Freezing one spin at a time: a lower bound for a 12-site piece of the triangular lattice in the Hubbard model

The sites, with one orbital each, lie on a triangular grid:

 1   2
   3   4
         5   6   7   8
       9  10  11  12

The 19 nearest-neighbour bonds are 1–2–…–8, 9–10–11–12, 1–3, 2–4, 5–9, 5–10, 6–10, 6–11, 7–11, 7–12 and 8–12. The Hamiltonian is H = −t Σ hᵢⱼ + Σ εᵢnᵢ + U Σ nᵢ↑nᵢ↓, where hᵢⱼ = Σσ (c†ᵢσ cⱼσ + h.c.) hops along a bond. Here t = 1 and U = 1, so energies are in units of t. The site energy εᵢ is 1 on site 10, and 0 elsewhere.

We bound E₀, the lowest energy of this finite lattice model with 10 electrons, from below using only 12×12 matrices.

Bounds are rounded outwards (lower ones down, upper ones up), unless marked “about”. Gaps and percentages come from the printed numbers.

The one-electron levels are −3.389, −2.654, −1.984, −0.526, −0.118, 0.368, 1 (twice), 1.240, 1.584, 2.122 and 2.358, so 10 free electrons close a shell below a gap of 0.486. Minimizing the one-body part and the interaction separately gives about −17.34. From above, the best determinant found gives −15.1272 and a Lanczos vector of spin 0 over 627,264 determinants gives E₀ ≤ −15.2823, a correlation energy of 0.1551.

Every multiplet has a state with five electrons of each spin. Write H = H↑ + H↓, where H↑ has the up spins' one-body terms and half of the interaction. The down electrons don't move in H↑ (a Falicov–Kimball model), so its minimum is found by freezing them on five sites, raising those by 0.5, and filling the lowest five levels. H↓ has the same minimum. There are 792 patterns, in 582 symmetry classes, and all were bounded in interval arithmetic in 0.03 s. These are the lowest eight and the highest two. A bond is cut if just one of its ends holds a frozen electron.

frozen on | equivalent patterns | bonds cut | moving electrons there | energy ≥
{2, 3, 7, 10, 12} | 1 | 13 | 1.34 | −7.9539
{2, 3, 7, 10, 11} | 1 | 12 | 1.35 | −7.9438
{2, 3, 10, 11, 12} | 1 | 11 | 1.35 | −7.9350
{2, 7, 10, 11, 12} | 2 | 10 | 1.37 | −7.9299
{2, 3, 6, 7, 10} | 1 | 12 | 1.37 | −7.9281
{2, 6, 7, 10, 12} | 2 | 12 | 1.36 | −7.9237
{2, 3, 6, 10, 12} | 1 | 13 | 1.36 | −7.9231
{2, 3, 5, 7, 10} | 1 | 14 | 1.41 | −7.9135
{1, 4, 5, 6, 9} | 1 | 9 | 2.30 | −7.4358
{1, 4, 5, 8, 9} | 1 | 9 | 2.19 | −7.4347

With {2, 3, 7, 10, 12} frozen, the filled levels are −3.208, −2.388, −1.775, −0.486 and −0.097, and the next is 0.462. Before rounding, the filled levels add up to the table's first energy, so E₀ ≥ 2×(−7.9539) = −15.9078. That closes 70% of the distance from −17.34 to the upper bound and leaves 403% of the correlation energy.

Nothing yet makes the frozen and the moving electrons share one density, as the two spins do at Sᶻ = 0 in any multiplet. Adding Σ wᵢ(nᵢ↑ − nᵢ↓) to H↑ and subtracting it from H↓ leaves H unchanged, and keeps the halves mirror images. A moving electron now pays wᵢ and a frozen one −wᵢ. The table gives mean densities per spin and site for the pattern above, each rounded on its own, and tuned values of w, with w₁ = 0.

equivalent sites | frozen | moving | trial state | w
1 | 0 | 0.59 | 0.50 | 0
2, 3 | 1 | 0.28 | 0.33 | −0.09
4 | 0 | 0.63 | 0.57 | 0.06
5 | 0 | 0.45 | 0.46 | −0.01
6 | 0 | 0.42 | 0.43 | −0.03
7 | 1 | 0.28 | 0.33 | −0.08
8 | 0 | 0.54 | 0.45 | −0.03
9 | 0 | 0.63 | 0.57 | 0.05
10 | 1 | 0.20 | 0.28 | −0.11
11 | 0 | 0.40 | 0.39 | −0.04
12 | 1 | 0.29 | 0.37 | −0.08

lowest patterns now | bonds cut | filled levels' sum ≥ | Σw over the pattern | energy ≥
{4, 5, 8, 10, 11} | 11 | −7.8143 | −0.13 | −7.6843
{2, 4, 6, 9, 12} | 13 | −7.7743 | −0.09 | −7.6843
{4, 6, 7, 9, 12} | 12 | −7.7642 | −0.08 | −7.6842
{4, 6, 7, 9, 10} | 11 | −7.7936 | −0.11 | −7.6836
{4, 5, 6, 9, 12} | 10 | −7.6930 | −0.01 | −7.6830
{4, 6, 9, 10, 12} | 12 | −7.7930 | −0.11 | −7.6830

So E₀ ≥ 2×(−7.6843) = −15.3686, and the gap shrinks by 86%, to 56% of the correlation energy. For other U and electron numbers N the same steps give:

U | N | a lowest pattern at w = 0 | bonds cut | E₀ ≥ | with tuned w | E₀ ≤ (determinant)
−4 | 10 | {1, 4, 6, 9, 12} | 14 | −30.367 | −29.653 | −27.698
0.5 | 10 | {2, 3, 7, 10, 12} | 13 | −16.601 | −16.303 | −16.228
2 | 10 | {2, 3, 7, 10, 12} | 13 | −14.661 | −13.912 | −12.958
4 | 10 | {2, 3, 8, 10, 11} | 12 | −12.761 | −11.956 | −9.650
8 | 10 | {2, 3, 8, 10, 11} | 12 | −10.578 | −9.777 | −6.721
16 | 10 | {1, 2, 8, 10, 11} | 11 | −8.763 | −7.905 | −4.650
1 | 4 | {8, 9} | 4 | −11.993 | −11.758 | −11.701
1 | 6 | {1, 8, 9} | 6 | −15.550 | −15.363 | −15.274
1 | 8 | {1, 4, 7, 10} | 13 | −16.172 | −15.934 | −15.730
1 | 12 | {2, 3, 5, 7, 10, 12} | 15 | −14.529 | −13.650 | −13.410
1 | 14 | {2, 3, 4, 6, 7, 10, 11} | 9 | −11.422 | −11.003 | −10.593
1 | 16 | {4, 5, 6, 7, 8, 10, 11, 12} | 4 | −8.072 | −7.391 | −7.087